Slowest relaxation of a stirred mixture of 4 species

N particles react by
A + C ⇌ A + D, k = 1 forward, 1 back
A + D ⇌ 2B, k = 3 forward, 1 back
B + C ⇌ B + D, k = 1 forward, 1 back
2C ⇌ C + D, k = 1 forward, 1 back
2C ⇌ 2D, k = 1 forward, 1 back
at rates k·nn′/N, or k·n(n − 1)/N for like reactants. Bound the master equation's least nonzero decay rate Δ, over all compositions, as N → ∞.

All bounds are rounded outwards (lower ones down, upper ones up). The percentage width comes from the printed bounds.

Write dp/dt = −Hp/N. Detailed balance holds at A:B:C:D = 3:3:1:1, so H is similar to a sum of positive terms hᵢⱼ, one for each pair of particles. It conserves n(B) + 2n(C) + 2n(D). Two particles: H = [[1,−1,0], [−1,4,−2], [0,−3,2]] on AC,AD,BB; H = [[1,−1], [−1,1]] on BC,BD; H = [[4,−1,−2], [−2,1,0], [−2,0,2]] on CC,CD,DD; and H = 0 on any other pair. So a pair term has norm at most 5.792.

Upper bounds. The fractions obey a′ = −3ad + b², b′ = 6ad − 2b², c′ = −ac + ad − bc + bd − 3c² + cd + 2d², d′ = ac − 4ad + b² + bc − bd + 3c² − cd − 2d². Near an equilibrium, linear observables are eigenfunctions up to an error of order 1/√N, so each nonzero eigenvalue x of the linearized dynamics is at least Δ. Among the species present, its matrix is minus the Jacobian. For absent species it is instead minus the rate matrix of one such particle in that background, which counts as lost when a reaction leaves two of them. A search for equilibria with low x gave these examples. By composition A:B:C:D,
1:0:0:0 has [[0,0,0,0], [0,0,0,0], [0,0,1,−1], [0,0,−1,4]], x²(x² − 5x + 3) = 0, so Δ ≤ (5 − √13)/2 ≤ 0.697225.
0:0:1:1 has [[3,0,0,0], [0,0,0,0], [0,0,5,−5], [0,0,−5,5]]/2, x²(2x − 3)(x − 5) = 0, so Δ ≤ 3/2.
108:18:1:1 has [[3,−36,0,324], [−6,72,0,−648], [0,0,131,−131], [3,−36,−131,455]]/128, x²(8192x² − 42304x + 31047) = 0, so Δ ≤ 0.8859.
3:3:1:1 has [[3,−6,0,9], [−6,12,0,−18], [0,0,11,−11], [3,−6,−11,20]]/8, x²(8x − 13)(8x − 33) = 0, so Δ ≤ 13/8.
3:6:4:4 has [[12,−12,0,9], [−24,24,0,−18], [0,0,29,−29], [12,−12,−29,38]]/17, x²(289x² − 1751x + 2349) = 0, so Δ ≤ 2.006.

Lower bounds. H² sums products of pair terms that coincide (≥ 0), share one particle (T) or are disjoint (R ≥ 0). If T + tR ≥ κH for n particles and some fixed t, averaging over the n-subsets of N particles gives T + tR(n − 3)/(N − 3) ≥ κH(N − 2)/(n − 2). For large N the left side is at most H², so Δ ≥ κ/(n − 2). For n = 3, κ is the least generalized eigenvalue away from the zero mode. On the classes of connected states on which H acts:
AAC,AAD,ABB: H = [[2,−2,0], [−2,8,−2], [0,−6,2]], T = [[4,−10,2], [−10,34,−8], [6,−24,6]], κ² − 5κ + 3 = 0, κ = (5 − √13)/2
ABC,ABD,BBB: H = [[2,−2,0], [−2,5,−6], [0,−3,6]], T = [[4,−7,6], [−7,22,−30], [3,−15,24]], 2κ² − 12κ + 13 = 0, κ = (6 − √10)/2
ACC,ACD,ADD,BBC,BBD: H = [[6,−2,−2,0,0], [−4,6,−2,−2,0], [−2,−1,10,0,−2], [0,−3,0,4,−2], [0,0,−6,−2,4]], T = [[22,−12,−16,2,4], [−24,24,−18,−8,6], [−16,−9,64,6,−16], [6,−12,18,12,−12], [12,9,−48,−12,18]], 8κ⁴ − 111κ³ + 461κ² − 518κ − 159 = 0, κ = −0.2486
BCC,BCD,BDD: H = [[6,−2,−2], [−4,3,−2], [−2,−1,4]], T = [[22,−9,−4], [−18,12,−6], [−4,−3,10]], 5κ² − 33κ + 51 = 0, κ = (33 − √69)/10
CCC,CCD,CDD,DDD: H = [[12,−2,−2,0], [−6,6,−2,−6], [−6,−2,4,0], [0,−2,0,6]], T = [[102,−22,−16,12], [−66,36,−2,−36], [−48,−2,18,0], [12,−12,0,24]], 3κ³ − 48κ² + 225κ − 320 = 0, κ = 2.818
That proves nothing.
For n = 4, t = 1, κ is the least generalized eigenvalue away from the zero mode. On the worst classes of connected states on which H acts:
AAAC,AAAD,AABB: H = [[3,−3,0], [−3,12,−2], [0,−9,2]], T + R = [[12,−30,4], [−30,102,−16], [18,−72,12]], κ² − 10κ + 12 = 0, κ = 5 − √13
AABC,AABD,ABBB: H = [[3,−3,0], [−3,9,−6], [0,−6,6]], T + R = [[12,−24,12], [−24,78,−54], [12,−54,42]], κ² − 11κ + 20 = 0, κ = (11 − √41)/2
AACC,AACD,AADD,ABBC,ABBD,BBBB: H = [[8,−3,−2,0,0,0], [−6,11,−4,−2,0,0], [−2,−2,18,0,−2,0], [0,−6,0,5,−3,0], [0,0,−12,−3,8,−12], [0,0,0,0,−3,12]], T + R = [[56,−38,−28,4,4,0], [−76,106,−88,−20,12,0], [−28,−44,260,10,−40,24], [24,−60,60,30,−30,24], [24,36,−240,−30,96,−168], [0,0,36,6,−42,120]], 40κ⁵ − 1651κ⁴ + 24684κ³ − 162960κ² + 450744κ − 383904 = 0, κ = 1.493
ABCC,ABCD,ABDD,BBBC,BBBD: H = [[8,−3,−2,0,0], [−6,8,−4,−6,0], [−2,−2,12,0,−6], [0,−3,0,9,−3], [0,0,−6,−3,9]], T + R = [[56,−32,−16,12,12], [−64,76,−58,−66,36], [−16,−29,134,30,−90], [12,−33,30,72,−48], [12,18,−90,−48,90]], 56κ⁴ − 1723κ³ + 18068κ² − 75156κ + 100560 = 0, κ = 2.565
ACCC,ACCD,ACDD,ADDD,BBCC,BBCD,BBDD: H = [[15,−3,−2,0,0,0,0], [−9,12,−4,−6,−2,0,0], [−6,−4,13,−3,0,−2,0], [0,−2,−1,18,0,0,−2], [0,−3,0,0,10,−3,−2], [0,0,−6,0,−6,7,−4], [0,0,0,−9,−2,−2,8]], T + R = [[192,−58,−32,24,4,4,0], [−174,150,−60,−132,−32,12,16], [−96,−60,150,−66,20,−28,12], [24,−44,−22,264,8,6,−40], [18,−48,30,36,88,−38,−12], [36,36,−84,54,−76,66,−44], [0,24,18,−180,−12,−22,68]], κ = 1.095
So Δ ≥ 0.547.

Lower bounds on Δ as n grows. Knabe's version uses only the n-particle gap ε and the pair term's norm, and the other columns are κ/(n − 2):
n | largest matrix | gap ε of H ≥ | Knabe (ε − 5.792)/(n − 2) | t = 0 | t = 1 | t = 100 | seconds
3 | 5 | 2 | none | fails (≈ −0.25) | fails (≈ −0.25) | fails (≈ −0.25) | 0.02
4 | 7 | 2.733 | none | 0.402 | 0.547 | 0.697224 | 0.07
5 | 9 | 3.45 | none | 0.675 | 0.697224 | 0.697224 | 0.08
7 | 15 | 4.864 | none | 0.697224 | 0.697224 | 0.697224 | 0.1
10 | 26 | 6.969 | 0.147 | 0.697224 | 0.697224 | 0.697224 | 0.2
15 | 51 | 10.46 | 0.359 | 0.697224 | 0.697224 | 0.697224 | 0.4
25 | 126 | 17.44 | 0.506 | 0.697224 | 0.697224 | 0.697224 | 1

So 0.697224 ≤ Δ ≤ 0.697225, a width of under 0.001% of the upper bound. A worst state (uncertified) at n = 25, t = 100 has mean composition 96:<1:4:<1%, against 100:0:0:0% for the best equilibrium above.